Effective mass along ∇x from the ground state's density, in a centred rectangular lattice with plane group cm

In the infinite continuum, H = −∇² + (∇²√ρ)/√ρ has ground state √ρ, where

ρ = 1 + 0.5 C₁ − 0.25 C₂
C₁ = cos x cos y
C₂ = cos 2x sin 2y

The coordinates are the phases of the reciprocal basis vectors, in which ∇² = ∂x² + 1.5∂y². For small k along ∇x the lowest band is φ|k|². Bound φ = m/m*, which is also a mean-field condensate's superfluid fraction at this density.

Bounds are rounded outwards (lower ones down, upper ones up). Percentages come from the printed numbers.

For periodic u, the state √ρ exp(iκ(x + u)) has energy κ²J, where J = ⟨ρ|∇(x + u)|²⟩ is a mean over the cell. The best u is exact to order κ², so φ = min J. Subdividing the cell proves 0.35 ≤ ρ ≤ 1.65, so φ ≥ 0.35. By Cauchy–Schwarz, any conserved current also gives a lower bound. A uniform one gives φ ≥ 1/⟨1/ρ⟩ ≥ 0.90, and straight streamlines (Leggett) the mean of each line's harmonic mean, φ ≥ 0.91. At fixed x, ρ averages to 1, so no u(x) improves on φ ≤ 1.

Any u has a residual r = ∇·ρ∇(x + u), and correcting it would lower J by exactly ⟨r (−∇·ρ∇)⁻¹ r⟩. Replacing ρ there by its extremes puts the minimum between J − R/0.35 and J − R/1.65, where R = ⟨r (−∇²)⁻¹ r⟩. These ten waves are needed, with −∇²f = tf:

wave | t | mean square
f₁ = sin x cos y | 2.5 | 1/4
f₂ = sin 2x sin 2y | 10 | 1/4
f₃ = sin x sin y | 2.5 | 1/4
f₄ = sin 2x | 4 | 1/2
f₅ = sin 2x cos 2y | 10 | 1/4
f₆ = sin 3x sin y | 10.5 | 1/4
f₇ = sin x sin 3y | 14.5 | 1/4
f₈ = sin 4x | 16 | 1/2
f₉ = sin 3x sin 3y | 22.5 | 1/4
f₁₀ = sin 4x cos 4y | 40 | 1/4

∇x·∇C₁ = −f₁ and ∇x·∇C₂ = −2 f₂. So u = 0 has r = −0.5 f₁ + 0.5 f₂ and R = 0.5²×(1/4)/2.5 + 0.5²×(1/4)/10 ≈ 0.03125, giving 0.910 ≤ φ ≤ 0.982, which gains nothing from below. Next vary u in f₁ and f₂.

−∇·(C₁∇f₁) = (1/2) f₄ + (5/4) f₅
−∇·(C₂∇f₁) = (5/8) f₃ + (3/8) f₆ − (7/8) f₇ + (15/8) f₉
−∇·(C₁∇f₂) = (5/4) f₃ + (9/4) f₆ + (11/4) f₇ + (15/4) f₉
−∇·(C₂∇f₂) = 2 f₈ − 5 f₁₀

With coefficients c₁ and c₂, J = 1 + 0.25 c₁ − 0.25 c₂ + 0.625 c₁² + 2.5 c₂². Near its minimum, u = −0.2 f₁ + 0.05 f₂ has J ≈ 0.96875 and
r = −0.0625 f₃ + 0.05 f₄ + 0.125 f₅ − 0.075 f₆ − 0.025 f₇ + 0.025 f₈ − 0.1875 f₉ − 0.0625 f₁₀.
Then R ≈ 0.00167 (its largest parts being 23% from f₉, 23% from f₅ and 23% from f₃), so 0.9639 ≤ φ ≤ 0.9678. The best u has the symmetry of ∇x·∇ρ, and all such waves up to a cutoff give:

symmetrized waves in u | J ≤ | φ ≥ | φ ≤ | width/(1 − φ) | time
5 with t ≤ 10 | 0.9677 | 0.9657 | 0.9673 | 4.8% | 0.6 ms
12 with t ≤ 22 | 0.9674 | 0.9659 | 0.9671 | 3.6% | 0.6 ms
27 with t ≤ 42 | 0.966835 | 0.966808 | 0.966829 | 0.063% | 0.6 ms
60 with t ≤ 98.5 | 0.96682292 | 0.96682256 | 0.96682285 | 0.00087% | 0.7 ms

So 1.03431564 ≤ m*/m ≤ 1.03431596. Second order in ρ − 1 gives 1 − 0.03125, which is provably too high, by about 5.8% of 1 − φ. Along ∇y, φ lies in [0.9496, 0.9497], so that direction is heavier.

Changing the modulation gives:

ρ | second order | certified φ
1 + 0.25 C₁ − 0.125 C₂ | 0.9922 | [0.9920, 0.9921]
1 − 0.25 C₂ | 0.9938 | [0.9937, 0.9938]
1 + 0.5 C₁ | 0.9750 | [0.9742, 0.9743]